Free energy of the spin-½ transverse-field Ising antiferromagnet on the bilayer kagome lattice at T = 3

The infinite bilayer kagome lattice has sites A to F in each cell (x,y). The bonds are A–B, A–C, A–C(−1,0), A–E, A–E(0,−1), B–D, B–D(−1,0), B–F, B–F(0,−1), C–D, C–E, C–E(1,−1), D–F, D–F(1,−1), E–F and their translates, where a bare letter means cell 0. Each site has Pauli matrices X, Y, Z, and H is the sum of XᵢXⱼ over bonds and −2 Zᵢ over sites. Bound f = −T ln tr e^(−H/T) per site.

Bounds are rounded outwards (lower ones down, upper ones up). Gaps and their scale Δ come from the printed numbers, and Δ is rounded up.

Cover the lattice with copies of a tile of N sites. The product of their Gibbs states gives Nf ≤ −T ln tr e^(−H_tile/T) + ⟨cut bonds⟩ (Gibbs–Bogoliubov). For a lower bound, put bonds related by H's symmetries in one class, and divide each coupling in the tile by the share of its class that the tiles keep. H is then the mean of that tiling's symmetric images, and as f is concave in H, Nf is at least the scaled tile's free energy.

The tile 1 = A, 2 = B, 3 = C, 4 = D, 5 = E, 6 = F has the trace e^(4.34) + 2e^(3.57) + 2e^(2.79) + e^(2.61) + 2e^(2.57) + … ≈ 314.01, and the cut bonds average zero, so f ≤ −2.8747. Scaling 1–3, 2–4, 1–5, 3–5, 2–6, 4–6 by 2 makes the trace e^(4.79) + 2e^(4.14) + 2e^(3.32) + 2e^(3.19) + e^(2.79) + … ≈ 504.84, so f ≥ −3.1122.

Now order the sites by y, then x, then letter. Give each a shield, a few earlier sites, and let h be its bonds to earlier sites plus its field. By strong subadditivity, f is at least the mean over sites of ⟨h⟩ − T[S(site and shield) − S(shield)]. Each term alone is at least −T ln λmax(R), where R is e^(−h/T) traced over the site.
A has the earlier neighbours C(−1,0), E(0,−1), and R has eigenvalues 2.461 (×2), 2.957 (×2). Its shield then grows by E(1,−1), D(−1,0).
B has the earlier neighbours A, D(−1,0), F(0,−1), and R has eigenvalues 2.582 (×6), 3.627 (×2). Its shield then grows by F(1,−1).
C has the earlier neighbours A, E(1,−1), and R has eigenvalues 2.461 (×2), 2.957 (×2). Its shield then grows by B, F(1,−1).
D has the earlier neighbours C, B, F(1,−1), and R has eigenvalues 2.582 (×6), 3.627 (×2). Its shield then grows by F(2,−1).
E has the earlier neighbours C, A, and R has eigenvalues 2.461 (×2), 2.957 (×2). Its shield then grows by D, B.
F has the earlier neighbours E, D, B, and R has eigenvalues 2.582 (×6), 3.627 (×2). Its shield then grows by F(−1,0).
So −(1/2) ln(2.957 × 3.627 × 2.957 × 3.627 × 2.957 × 3.627) gives f ≥ −3.56. The Markov entropy decomposition instead minimizes that mean over density matrices that agree wherever their images under H's symmetries overlap, with shields grown to k sites. Its gap to the best tiling's f ≤ −2.8747 is given relative to Δ = 0.917, the most that the best lower bound lets f lie below −T ln 2.
k | unknown averages | f ≥ | gap/Δ | time
2 | 68 | −3.0573 | 20% | 0.3 s
3 | 154 | −3.0102 | 15% | 0.3 s
4 | 866 | −2.9956 | 13% | 3 s

These are some uncertified averages in the density matrices that attain those bounds, with a dash where none of them holds the sites.
average | k = 2 | k = 3 | k = 4
⟨XX⟩ on A, B | −0.362 | −0.338 | −0.313
⟨XX⟩ on A, C | −0.221 | −0.212 | −0.204
⟨Z⟩ on A | 0.510 | 0.517 | 0.520
⟨XX⟩ on A, E(1,−1) | 0.748 | 0.241 | 0.170
⟨XX⟩ on C(−1,0), E(1,−1) | – | −0.337 | −0.180
⟨XX⟩ on E(0,−1), E(1,−1) | – | −0.337 | −0.133
⟨XX⟩ on A, D(−1,0) | 0.348 | 0.203 | 0.127
⟨XX⟩ on E(1,−1), B | – | −0.690 | −0.332

With translations as the only lattice symmetry, k = 3 gives −3.0590. For comparison, the high-temperature series −T ln 2 − (13/4)T⁻¹ + (2/3)T⁻² + (31/8)T⁻³ is no bound. It is set beside the bounds on f here.
T | k = 3 ≥ | tiles ≤ | series
12 | −8.585 | −8.542 | −8.582
6 | −4.677 | −4.595 | −4.664
3 | −3.011 | −2.874 | −2.945
3/2 | −2.467 | −2.299 | −1.762
3/4 | −2.360 | −2.182 | 5.517